Delsarte–Yudin and Cohn–Woo three-point bounds for 33 particles on the sphere S¹⁵ with the Yukawa repulsion exp(−3r)/r

N = 33 classical particles lie on the unit sphere in ℝ¹⁶, and r is the chord between two. The energy E sums exp(−3r)/r over all 528 pairs, and E₀ is its minimum.

Bounds are rounded outwards (lower ones down, upper ones up). The percentages that pairs and triples leave or close come from the printed bounds, and shares of the slack are rounded so that they add up.

Write exp(−3r)/r as f(t), with t = x·y = 1 − r²/2. The zonal polynomials of S¹⁵ are P₁ = t, P₂ = (16t² − 1)/15, P₃ = (6t³ − t)/5, P₄ = (120t⁴ − 36t² + 1)/85, … By the addition theorem, each structure factor S_k = 1 + (2/33) Σ_pairs P_k(t) is a sum of squares. For h = Σ c_k P_k,
E = 544.5 c₀ − 16.5 h(1) + Σ_pairs (f − h) + 16.5 Σ_(k≥1) c_k S_k,
so E₀ ≥ 544.5 c₀ − 16.5 h(1) if h ≤ f and c₁, c₂, … ≥ 0.

Where should h touch f? The uniform moments are ⟨t^j⟩ = 0, 1/16, 0, 1/96, … If S₁ to S_m vanished, a particle's 32 partners would have Σ t^j = 33⟨t^j⟩ − 1 = −1, 17/16, −1, −21/32, … up to j = m. Rule m, the Gauss or Radau quadrature for these sums, puts w partners at each root t of a polynomial. As f's derivatives are nonnegative, its Hermite interpolant there is an h ≤ f. Each has c_k ≥ 0, and proves E₀ ≥ 16.5 Σ w f. The last column is the rule's own 1 + Σ w P_(m+1)(t), which no real configuration can make negative. All entries are calculated from the unrounded t and w.
m | polynomial | t (w) | f(t) | lower bound | S_(m+1)
1 | 32t + 1 | −1/32 (32) | 0.009369 | 4.946 | −1.1
2 | (t + 1)(496t − 1) | −1 (1.06), 0.002 (30.94) | 0.001239, 0.01021 | 5.2360 | −0.075
3 | 256t² + 240t − 1 | −0.942 (1.2), 0.004 (30.8) | 0.001374, 0.01027 | 5.2478 | 2.3
At m = 4, the rule has a root outside (−1, 1). Rule 3 has S₅ = 0.20, S₆ = 1.6, S₇ = 0.35, S₈ = 1.6, S₉ = 0.50, and nothing negative up to k = 16, so by duality those degrees add nothing.

For an explicit h of degree 3, round the nodes to −0.9, −0.9, 0, 0 (doubled where h is tangent). Calculated unrounded and shown to 7 decimals, f's divided differences are
order 0: 0.0014802, 0.0014802, 0.0101608, 0.0101608
order 1: 0.0026675, 0.0096452, 0.0266348
order 2: 0.0077529, 0.0188774
order 3: 0.0123605
h = 0.0014802 + 0.0026675(t + 0.9) + 0.0077529(t + 0.9)² + 0.0123605(t + 0.9)²t
= 0.0101608 + 0.0266348t + 0.0300019t² + 0.0123605t³
= 0.012036 + 0.0286949 P₁ + 0.0281267 P₂ + 0.0103004 P₃.
Here f − h = (t + 0.9)²t² f⁽⁴⁾(ξ)/24 ≥ 0, h(1) = 0.079158 and E₀ ≥ 5.247.

Could real particles follow rule 3? Call its shells A, B. The polynomials ℓ_a = Σ ℓ_ak P_k that are 1 on shell a and 0 on the others are 0.0044 − 1.0573 P₁, 0.9956 + 1.0573 P₁. Sums of their products would be uniform averages, so a pair in shell c, at t, would carry 33 Σ ℓ_ak ℓ_bk P_k(t)/n_k − ℓ_a(1)δ_bc − ℓ_b(1)δ_ac triangles with the other sides a and b, where n_k = 1, 16 counts harmonics. The table uses the unrounded t and ℓ.
ab on c | Gram determinant | count
AA on A | −3.33 | −0.065
AB on A | −0.766 | 0.262
BB on A | 0.113 | 30.54
AA on B | −0.766 | 0.01
AB on B | 0.113 | 1.187
BB on B | 1 | 28.615
The count is negative for AA on A. The count is positive, although a negative determinant forbids the triangle, for AB on A and AA on B. About one particle, each of its B partners would see others at azimuthal cosines −0.942 (×1.187), 0.004 (×28.615), so (from the unrounded values) their structure factors on S¹⁴ would start 0, 0, 0.01, 2.27, 0.21, 1.61.

For three distinct particles x, y, z let u = x·y, v = x·z, p = y·z − uv and q = (1 − u²)(1 − v²). The zonal polynomials of the azimuths about x become Q₀ = 1, Q₁ = p, Q₂ = (15p² − q)/14, Q₃ = (17p³ − 3pq)/14, Q₄ = (323p⁴ − 102p²q + 3q²)/224, Q₅ = (399p⁵ − 190p³q + 15pq²)/224, … Averaged over triples, M_k[i, j] = 31⟨u^i v^j Q_k⟩ + ⟨u^(i+j) (1 − u²)^k⟩ is positive semidefinite, by the same addition theorem, and the Gram determinant requires q ≥ p². A semidefinite program adds this up to total degree D, and interval arithmetic verifies its bound.
D | moments | nearest shells t (w) with w > 0.06, uncertified | lower bound | seconds
6 | 22 | −1 (0.7), −0.84 (0.5), 0.004 (30.7) | 5.2519 | 0.3
8 | 40 | −1 (0.6), −0.93 (0.5), −0.31 (0.6), 0.01 (30.4) | 5.2588 | 0.4
10 | 66 | −1 (0.9), −0.79 (0.2), −0.36 (0.1), −0.02 (23.5), 0.06 (7.3) | 5.2609 | 2.1
12 | 101 | …, −0.87 (0.1), −0.69 (0.1), −0.14 (0.9), 0.0006 (28.9), 0.15 (1.1) | 5.26246 | 2.5
14 | 146 | …, −0.77 (0.1), −0.69 (0.1), −0.02 (19.2), 0.04 (11.4), 0.22 (0.3) | 5.26263 | 7.7
16 | 203 | −1 (0.9), −0.73 (0.1), −0.04 (11.5), 0.02 (19), 0.2 (0.4) | 5.26269 | 26

The best of 1000 numerical descents has, numerically, 4 kinds of site (28 + 2 + 2 + 1). Its pairs lie at t = −1.000 (×14), −0.850 (×1), −0.805 (×2), −0.727 (×2), −0.056 (×28), −0.030 (×28), −0.004 (×182), 0.003 (×28), 0.004 (×182), 0.032 (×28), 0.051 (×28), 0.274 (×2), 0.287 (×2), 0.295 (×1), where f = 0.001239, 0.001621, 0.001762, 0.002037, 0.008804, 0.009390, 0.01005, 0.01023, 0.01027, 0.01105, 0.01165, 0.02234, 0.02325, 0.02388 (at the unrounded t). Its verified energy gives 5.26269 ≤ E₀ ≤ 5.27209. Random positions average 7.295, so the correlation energy (the amount that the upper bound saves) is 2.023. Pairs alone leave 1.2% of the correlation energy. Triples close 16.9% of that at D = 6, 45.3% at D = 8, 53.9% at D = 10, 60.4% at D = 12, 61.1% at D = 14 and 61.3% at D = 16, leaving 0.46%.

At D = 8 the gain over pairs (uncertified) falls to 50% without M₀, 37% without M₁ and 68% without M₂. It stays above 95% without any one of q ≥ p², M₃ and M₄. At D = 16, S₁ to S₅ are 0, 0.0017, 0.0058, 2.3, 0.051 in the relaxed optimum (where 0 means under 10⁻⁴) and 3.1×10⁻⁶, 0.011, 0.014, 2.3, 0.094 in the trial. On the trial, the certificate's slack comes from M₂ (66%), M₁ (15%), penalized triangles (13%) and smaller terms (6%). No pair's slack can exceed the gap, so interval bounds on it show that a ground state has every r ≥ 0.47.